A quantum dot of 16 unit cubes in three layers

Layer 1:
A B ·
C D E
F G ·

Layer 2:
H · ·
I J ·
K L ·

Layer 3:
· · ·
M N ·
O P ·

Layers are stacked along z, with x to the right and y up the page. Bound the lowest eigenvalue λ of the continuum −∇² in the union of A to P, with ψ = 0 on its surface. How is the kinetic energy shared between the directions?

Bounds, including the ranges in percent, are rounded outwards (lower ones down, upper ones up). Gaps and those ranges come from the printed bounds.

Enlarging the dot lowers λ, so the enclosing 3×3×3 box gives λ ≥ π²(1/9 + 1/9 + 1/9) ≥ 3.289. The ball of the same volume 16, with a radius just under 1.5632, lies lower too (Faber–Krahn), so λ ≥ π²/1.5632² ≥ 4.038. Along a wall-to-wall chord of length ℓ, the kinetic energy is at least π²/ℓ² per unit probability. Summed over the axis-parallel chords through a point, 1/ℓ² is 1/9 + 1/9 + 1/9 = 1/3 in C and D; 1/9 + 1/9 + 1/4 = 17/36 in F, G, I and K; 1/9 + 1/4 + 1/4 = 11/18 in A, J, L, M, N, O and P; 1/9 + 1/4 + 1 = 49/36 in B and H; 1/9 + 1 + 1 = 19/9 in E. So λ ≥ π²/3 ≥ 3.289.

A plane section, which costs at least its own lowest level (certified separately), can replace two of the chords. Each cube then pays for its section and for the chord normal to it.

normal | sections and their lower bounds | a cheapest cube | λ ≥
x | ACFHIKMO 2.72; BDGJLNP 3.47; E 19.73 | C: 2.72 + π²/9 | 3.81
y | CDEIJMN 3.47; FGKLOP 3.56; ABH 9.58 | C: 3.47 + π²/9 | 4.56
z | ABCDEFG 3.26; HIJKL 4.69; MNOP 4.93 | C: 3.26 + π²/9 | 4.35

The inscribed 2×2×3 box CDFGIJKLMNOP gives λ ≤ 11π²/18 ≤ 6.032. A better trial state mixes the normalized ground states of three boxes, each extended by zero: u₁ on CDFGIJKLMNOP (2×2×3, level 6.032), u₂ on ABCDFG (2×3×1, level 13.44) and u₃ on ACFHIK (1×3×2, level 13.44). Where they overlap, (∫uᵢuⱼ, ∫∇uᵢ·∇uⱼ) is (0.290, 1.36) for u₁u₂; (0.394, 1.84) for u₁u₃; (0.360, 2.18) for u₂u₃. These are rounded to the safe side, and ψ = 50u₁ + 2u₂ + 3u₃ has ∫ψ² ≥ 2693.52 and ∫|∇ψ|² ≤ 16104.88, so λ ≤ 5.980.

Hersch's method gives each shared face its own number p, and adds p∫ψ² over that face to the energy on one side and −p∫ψ² on the other, which changes nothing in total. Each cube then separates into intervals with these Robin coefficients at their ends (∞ at walls), and λ is at least the lowest cube's level. The table gives each interval's two coefficients and its ground state, with rounded constants and coordinates measured within the cube, and adds up the exact levels, each rounded down.

cube | x ends: ground state | y | z | level ≥
A | (∞, 0.76): sin(1.94x) | (−1.35, ∞): sinh(1.06(1−y)) | (∞, 0.24): sin(1.71z) | 3.77 − 1.13 + 2.92 = 5.56
B | (−0.76, ∞): sin(0.828(1−x)) | (−2.28, ∞): sinh(2.23(1−y)) | (∞, ∞): sin(πz) | 0.68 − 4.97 + 9.86 = 5.57
C | (∞, 0.11): sin(1.64x) | (0.24, 1.35): cos(1.10y − 0.21) | (∞, −0.36): sin(1.30z) | 2.68 + 1.21 + 1.69 = 5.58
D | (−0.11, 3.76): sin(1.17(1−x) + 0.30) | (0.41, 2.28): sin(1.34(1−y) + 0.53) | (∞, −0.03): sin(1.55z) | 1.37 + 1.78 + 2.40 = 5.55
E | (−3.76, ∞): sinh(3.76(1−x)) | (∞, ∞): sin(πy) | (∞, ∞): sin(πz) | −14.11 + 9.86 + 9.86 = 5.61
F | (∞, −0.09): sin(1.51x) | (∞, −0.24): sin(1.40y) | (∞, −0.51): sin(1.15z) | 2.28 + 1.96 + 1.33 = 5.57
G | (0.09, ∞): sin(1.63(1−x)) | (∞, −0.41): sin(1.26y) | (∞, −0.5): sin(1.17z) | 2.64 + 1.57 + 1.35 = 5.56
H | (∞, ∞): sin(πx) | (−2.53, ∞): sinh(2.50(1−y)) | (−0.24, ∞): sin(1.40(1−z)) | 9.86 − 6.23 + 1.96 = 5.59
I | (∞, 0.23): sin(1.70x) | (0.16, 2.53): sin(1.24(1−y) + 0.46) | (0.36, 0.95): cos(1.06z − 0.33) | 2.90 + 1.54 + 1.12 = 5.56
J | (−0.23, ∞): sin(1.41(1−x)) | (0.26, ∞): sin(1.72(1−y)) | (0.03, 0.74): cos(0.790z − 0.038) | 1.98 + 2.96 + 0.62 = 5.56
K | (∞, −0.05): sin(1.54x) | (∞, −0.16): sin(1.46y) | (0.51, 0.67): cos(1.03z − 0.46) | 2.36 + 2.13 + 1.06 = 5.55
L | (0.05, ∞): sin(1.60(1−x)) | (∞, −0.26): sin(1.39y) | (0.5, 0.72): cos(1.05z − 0.45) | 2.56 + 1.91 + 1.09 = 5.56
M | (∞, 0.1): sin(1.63x) | (0.15, ∞): sin(1.66(1−y)) | (−0.95, ∞): sin(0.385(1−z)) | 2.66 + 2.75 + 0.14 = 5.55
N | (−0.1, ∞): sin(1.50(1−x)) | (0.06, ∞): sin(1.61(1−y)) | (−0.74, ∞): sin(0.861(1−z)) | 2.26 + 2.58 + 0.74 = 5.58
O | (∞, 0.01): sin(1.58x) | (∞, −0.15): sin(1.47y) | (−0.67, ∞): sin(0.963(1−z)) | 2.48 + 2.15 + 0.92 = 5.55
P | (−0.01, ∞): sin(1.56(1−x)) | (∞, −0.06): sin(1.53y) | (−0.72, ∞): sin(0.891(1−z)) | 2.44 + 2.34 + 0.79 = 5.57

Hence λ ≥ 5.55, set by D, K, M and O, which beats the planes' 4.56. Subdividing tightens this. Each row below uses the optimal p on its grid for the lower bound, and Rayleigh–Ritz with piecewise triquadratic functions for the upper one. Graded parts grow as 1:3:5 from both ends.

parts per side | numbers p | functions | lower | upper | gap/upper | time
1 | 26 | 57 | 5.57 | 5.85 | 4.8% | 7 ms
2 equal | 296 | 707 | 5.64 | 5.78 | 2.4% | 40 ms
4 equal | 2720 | 6855 | 5.703 | 5.765 | 1.1% | 0.6 s
4 graded | 2720 | 6855 | 5.720 | 5.761 | 0.71% | 0.8 s
6 graded | 9576 | 24587 | 5.737 | 5.759 | 0.38% | 7.3 s

Let T be the ground state's kinetic energy along one axis. Multiplying that term by t is the same as dividing lengths along the axis by √t, and the new level is at most 5.759 + (t − 1)T.

axis | t | lower | upper | hence
x | 0.64 | 4.817 | 4.857 | T ≤ 2.62
x | 1.44 | 6.796 | 6.843 | T ≥ 2.35
y | 0.64 | 4.967 | 4.994 | T ≤ 2.20
y | 1.44 | 6.591 | 6.653 | T ≥ 1.89
z | 0.64 | 5.265 | 5.312 | T ≤ 1.38
z | 1.44 | 6.238 | 6.276 | T ≥ 1.08

With 5.737 ≤ λ ≤ 5.759, T is 40% to 46% of λ along x (the best trial state has 43.1%), 32% to 39% of λ along y (the best trial state has 36.1%) and 18% to 25% of λ along z (the best trial state has 20.8%).